Ground-state bootstrap of a soft mode with two components

On the whole of ℝ², with ħ = 1, H = ½(p_x² + p_y²) + V and
  V = −3(x² + y²) + (x² + y²)² + 0.25(x + y).
Bound the ground energy E₀ on both sides.

Bounds, including derived ones, are rounded outwards (lower ones down, upper ones up). Widths, growth factors and percentages come from the printed numbers, and keep two significant digits.

Expanded, V = x⁴ + 2x²y² + y⁴ − 3x² − 3y² + 0.25x + 0.25y. The ground state is invariant under (x, y) → (y, x). The partial derivatives of V are
  V_x = 4x³ + 4xy² − 6x + 0.25
  V_y = 4x²y + 4y³ − 6y + 0.25
Stationarity, ⟨[H, O]⟩ = 0, gives
  O = xp_x: ⟨p_x²⟩ = 4⟨x⁴⟩ + 4⟨x²y²⟩ − 6⟨x²⟩ + 0.25⟨x⟩
  O = p_x: 4⟨x³⟩ + 4⟨xy²⟩ − 6⟨x⟩ + 0.25 = 0
So E₀ = ⟨ε⟩, with ε = 3x⁴ + 6x²y² + 3y⁴ − 6x² − 6y² + 0.375x + 0.375y.

Every state has ⟨O†O⟩ ≥ 0, and the ground state also has ⟨O†[H, O]⟩ ≥ 0, as O cannot lower its energy. For O = ∂_x + W, with a polynomial W, these are ⟨P⟩ ≥ 0 and ⟨N⟩ ≥ 0, where
  P = xV_x + W² − W_x, N = ½V_xx − 2WV_x + 0.5|∇W|², and likewise in the other variables.

From below:
  O = ∂_x + 0.4 + 0.6x − 0.2x² − 0.2y²: P₁ = 4.04x⁴ + 4.08x²y² + 0.04y⁴ − 0.24x³ − 0.24xy² − 5.8x² − 0.16y² + 1.13x − 0.44
  O = ∂_y + 0.4 + 0.6y − 0.2x² − 0.2y²: P₂ = 0.04x⁴ + 4.08x²y² + 4.04y⁴ − 0.24x²y − 0.24y³ − 0.16x² − 5.8y² + 1.13y − 0.44
  ε − 0.5P₁ − 0.5P₂ = 0.96x⁴ + 1.92x²y² + 0.96y⁴ + 0.12x³ + 0.12x²y + 0.12xy² + 0.12y³ − 3.02x² − 3.02y² − 0.19x − 0.19y + 0.44
This equals −2 + vᵀGv, where the positive pivots of G's Gaussian elimination show that it is a sum of squares:
  v = (x² + y², y, x, 1), G = [0.96, 0.06, 0.06, −1.52; 0.06, 0.02, 0, −0.095; 0.06, 0, 0.02, −0.095; −1.52, −0.095, −0.095, 2.44], pivots ≈ 0.96, 0.016, 0.015, 0.033
Hence E₀ ≥ −2.

From above:
  O = ∂_x + 2.1x − 0.4xy + 0.4y²: N₃ = 3.2x⁴y − 3.2x³y² + 3.2x²y³ − 3.2xy⁴ − 16.8x⁴ − 16.8x²y² − 4.8x²y + 4.8xy² + 31.28x² − 0.12xy + 2.2y² − 1.05x − 0.84y − 0.795
  O = ∂_y + 2.1y + 0.4x² − 0.4xy: N₄ = −3.2x⁴y + 3.2x³y² − 3.2x²y³ + 3.2xy⁴ − 16.8x²y² − 16.8y⁴ + 4.8x²y − 4.8xy² + 2.2x² − 0.12xy + 31.28y² − 0.84x − 1.05y − 0.795
  −ε − 0.18N₃ − 0.18N₄ = 0.024x⁴ + 0.048x²y² + 0.024y⁴ − 0.0264x² + 0.0432xy − 0.0264y² − 0.0348x − 0.0348y + 0.2862
This equals 0.22 + vᵀGv:
  v = (x² + y², y, x, 1), G = [0.024, 0, 0, −0.03; 0, 0.0336, 0.0216, −0.0174; 0, 0.0216, 0.0336, −0.0174; −0.03, −0.0174, −0.0174, 0.0662], pivots ≈ 0.024, 0.034, 0.020, 0.018
Hence E₀ ≤ −0.22.

Give weight 1 to x and y and weight 2 to each momentum. Both conditions, for all O up to a total weight, and stationarity, for products of two such O, form a semidefinite program in the moments. Its least and greatest ⟨H⟩ bound E₀, and its duals are checked exactly. The width between the bounds is relative to the zero-point energy, E₀ − min V ≈ 1.76.

constraints | free moments | lower | upper | width | seconds
⟨V⟩ with position moments only | 8 | −2.6882 | none | — | 0.02
weight 2, without ⟨O†[H, O]⟩ ≥ 0 | 7 | −1.94 | none | — | 0.02
weight 2 (8 operators) | 9 | −1.94 | −0.28 | 0.94 | 0.05
weight 3 (16 operators) | 19 | −0.994 | −0.50 | 0.28 | 0.1
weight 4 (30 operators) | 29 | −0.93068 | −0.884 | 0.027 | 0.2
weight 5 (50 operators) | 47 | −0.930142 | −0.930094 | 2.7×10⁻⁵ | 0.8
weight 6 (80 operators) | 64 | −0.93013032 | −0.93013023 | 5.1×10⁻⁸ | 3

Trial states give E₀ ≤ −0.82 (Hartree product) and E₀ ≤ −0.93013024 (44 oscillator states a variable). The bootstrap's upper bound passes the first at weight 4.

With constraints left out at weight 5, each bound's distance from the opposite end of the best interval, [−0.93013032, −0.93013024], grows by the factor in brackets:

restriction | lower | upper
momenta appear in no product | −1.021 (×7700) | −0.36 (×16000)
no O above weight 2 mixes variables | −0.979 (×4200) | −0.59 (×9400)
⟨O†O⟩ only without momenta | −0.9332 (×260) | −0.914 (×440)
⟨O†[H, O]⟩ ≥ 0 only to weight 4, stationarity kept | −0.93068 (×47) | −0.884 (×1300)
⟨O†O⟩ only to weight 4 | −0.93025 (×10) | −0.918 (×330)

The same constraints bound other means. The further columns are uncertified.

mean of | certified at weight 5 | a loose optimum at weight 2, without ⟨O†[H, O]⟩ ≥ 0 | Hartree product state
x | [−0.33419, −0.33413] | −0.038 | −0.29
x² | [0.62507, 0.62510] | 0.80 | 0.57
xy | [0.07103, 0.07105] | −0.0100 | 0.084
x⁴ | [0.85198, 0.85203] | 0.96 | 0.72
p_x² | [0.71359, 0.71368] | 0.31 | 0.67

The covariance of x and y is in [−0.04066, −0.04059], so they are anticorrelated. The variance of x is at least 0.513, so the dipole sum rule makes its polarizability at least 4 × 0.513² ≥ 1.052. A Gaussian with variances 0.41 and 0.41, centred at (−0.25, −0.25), gives E₀ ≤ −0.579, above the best upper bound by 20% of the zero-point energy.